Stability against breakup of charges (−1, +4, −1, −1) of masses (10, 1, 1, 1)

Four point charges move in continuous three-dimensional space, with H = Σ pᵢ²/2mᵢ + Σᵢ<ⱼ qᵢqⱼ/rᵢⱼ and ħ = 1. Particles 1 to 4 have charges −1, +4, −1, −1 and masses 10, 1, 1, 1. E is the bottom of the spectrum, at zero total momentum, with identical particles symmetric in space. Labels such as 12 name groups of particles. Is there a bound state, and by how much?

All bounds are rounded outwards (lower ones down, upper ones up). Percentages come from the printed numbers and, except the first trial function's, are rounded down.

By the HVZ theorem the continuum starts at the lowest breakup into two fragments. A trial energy proves binding only against lower bounds on those. A fragment with no attraction counts as 0, and a pair with attraction −g/r and ν = 1/mᵢ + 1/mⱼ has −g²/(2ν). Triples are bounded below by a verified local energy (Barta) or by their pairs. Upper bounds come from Gaussians or from their own breakups. Rounded outwards:
12: g = 4, ν = 1.1, energy [−7.2728, −7.2727]
23, 24: g = 4, ν = 2, energy −4
123, 124: [−10.5546, −10.5307], at least 44% below its pair 12
234: [−7.0772, −7.0569], at least 76% below its pair 23

The breakups, up to symmetry, are:
fragments | their charges | energy
123 + 4 | +2, −1 | [−10.5546, −10.5307]
12 + 34 | +3, −2 | [−7.2728, −7.2727]
234 + 1 | +2, −1 | [−7.0772, −7.0569]
13 + 24 | −2, +3 | −4
134 + 2 | −3, +4 | 0
The lowest is 123 + 4. If the lowest breakup has oppositely charged fragments, their 1/r tail binds them. Here every breakup is of that type. So the system is bound whatever a trial function gives.

A first trial function is exp(−Σ aᵢⱼrᵢⱼ²), with a₁₂ = 3.5, a₂₃ = a₂₄ = 0.57 and the rest zero. Its kinetic energy is (3/2)Σaν ≈ (3/2)(3.5 × 1.1 + 2 × 0.57 × 2) ≈ 9.20. Each ⟨1/r⟩ is √(8/(πΩ)), where Ω is the pair's resistance in a network of conductances aᵢⱼ: Ω₁₂ = 0.2857, Ω₁₃ = Ω₁₄ = 2.040, Ω₂₃ = Ω₂₄ = 1.754, Ω₃₄ = 3.509. The potential energy is −4 × 2.985 + 2 × 1.117 − 8 × 1.205 + 0.8519 ≈ −18.49. The total, about −9.29, is 12% short of −10.5546.

Sums of such Gaussians, symmetrized and with every aᵢⱼ locally optimized as a random search adds terms, under a growing cap on their widths, give in ball arithmetic the upper bounds U. Margins are relative, and rounded down.
Gaussians | U | margin below −10.5546 | below −10.5307 (no proof) | seconds
1 | −10.88 | 3.08% | 3.31% | 0.01
3 | −12.21 | 15.6% | 15.9% | 0.06
8 | −12.50 | 18.4% | 18.7% | 0.2
20 | −12.5608 | 19.0% | 19.2% | 0.8
60 | −12.5696 | 19.0% | 19.3% | 2.5
200 | −12.5700 | 19.0% | 19.3% | 11

U first passes −10.5546 with one Gaussian. The system is bound, by at least 2.01. A separate splitting of H into triples gives E ≥ −12.817, so the binding energy is at most 2.29.

In the last trial state (⟨1/r⟩ is rounded so as to raise the energy, and ⟨r⟩ is uncertified):
pairs | qᵢqⱼ | ⟨1/r⟩ | ⟨r⟩ | ⟨r⟩ of the pair alone
12 | −4 | 3.7738 | 0.393 | 0.413
13, 14 | +1 | 1.6769 | 0.823 | –
23, 24 | −4 | 1.8188 | 0.823 | 0.750
34 | +1 | 1.1528 | 1.15 | –